Br–H stretches of H₂Br⁺ with 3 quanta

In H₂Br⁺, take 2 Br–H bonds that share their Br atom, and no other motion. With Δrᵢ a bond's extension and Morse parameters a = 1.71 Å⁻¹, let xᵢ = aᵢΔrᵢ ∈ ℝ, pᵢ = −i∂/∂xᵢ and yᵢ = 1 − exp(−xᵢ). Masses, angles and B3LYP/def2-TZVPP force constants, rounded, give in cm⁻¹

H = 49.5(p₁² + p₂²) − 0.06p₁p₂ + 30500(y₁² + y₂²) + 250y₁y₂.

With eigenvalues E₀ ≤ E₁ ≤ … counted by multiplicity, enclose the cluster E₆ to E₉, in which the bonds share 3 quanta. All claims are about this model, not about experiment.

Bounds, including derived ones and the highest Ritz value, are rounded outwards (lower ones down, upper ones up), and the fraction paid for each cross term is rounded up. Percentages come from the printed numbers.

Uncoupled, the Morse levels are 2457.438(v + ½) − 49.5(v + ½)². In products of those states the cluster's diagonal energies are 9211.7 for |30⟩, |03⟩; 9410.5 for |21⟩, |12⟩. Moving one quantum gives elements such as ⟨30|H|21⟩ = 6.5 and ⟨21|H|12⟩ = 7.6; for harmonic bonds 1 and 2 with a single quantum it would be −0.03·24.82 + 125/24.82 = 4.3, where 24.82 is √(30500/49.5). The eigenvalues of this block are the usual local-mode estimate, and are not bounds.

To count levels, pay for each cross term out of its two squares (2|ab| ≤ a² + b²). That leaves 0.999 of the pᵢ² terms and 0.995 of the yᵢ² terms, so H is at least a sum of Morse oscillators with levels 2450.060(v + ½) − 49.4505(v + ½)². It gives E₆ ≥ 9182.1, which is 29.4 too low. But it has just 10 states with at most 3 quanta, and the lowest of the others, |04⟩, proves E₁₀ ≥ 11236.5.

That is 1818 above the highest Ritz value in those 10 products, 9418.33, so Temple's inequality, with that Ritz vector's variance, gives E₉ ≥ 9418.21. For the other levels it would divide by spacings inside the cluster. Lehmann's method needs only the outer gap: if (H − λ)(H − 11236.5) is negative on a j-dimensional space, then E_(10−j) > λ. The table gives the distance between Lehmann's and Ritz's bounds before rounding (but with their floating-point margins), for three levels and for the widest in the cluster, which is also given relative to the cluster's spread of 207.

quanta in the basis | functions | E₀ | E₆ | E₉ | widest | widest/spread | time
≤ 3 | 10 | 2.4×10⁻⁵ | 0.069 | 0.11 | 0.12 | 0.058% | 20 ms
≤ 5 | 21 | 2.8×10⁻⁷ | 0.0078 | 0.018 | 0.018 | 0.0087% | 50 ms
≤ 7 | 36 | 5.6×10⁻⁸ | 0.00017 | 0.00037 | 0.00037 | 0.00018% | 40 ms
≤ 9 | 55 | 6.7×10⁻⁸ | 6.2×10⁻⁶ | 9.6×10⁻⁶ | 9.6×10⁻⁶ | 4.6×10⁻⁶% | 50 ms

The best enclosures are 2432.78209 ≤ E₀ ≤ 2432.78210 and the following. The last column is the Ritz state's weight on products with all quanta in one bond, uncertified.

level | enclosure | block's eigenvalue | which is | weight
E₆ | [9211.46164, 9211.46165] | 9211.4963 | too high | 1.00
E₇ | [9211.46233, 9211.46235] | 9211.4965 | too high | 1.00
E₈ | [9403.13594, 9403.13596] | 9403.1710 | too high | 0.001
E₉ | [9418.26834, 9418.26836] | 9418.3023 | too high | 0.001

The same calculation encloses the lower clusters. The lowest 2 levels of a cluster span [8.0637, 8.0638] with 1 quantum, [0.28331, 0.28333] with 2 and [0.000680, 0.000710] with 3. So for these Br–H bonds the span provably shrinks from 1 to 3 quanta.

Gaps and ratios use the printed bounds unless stated. Intermediate decimals and uncertified values are each rounded from full precision.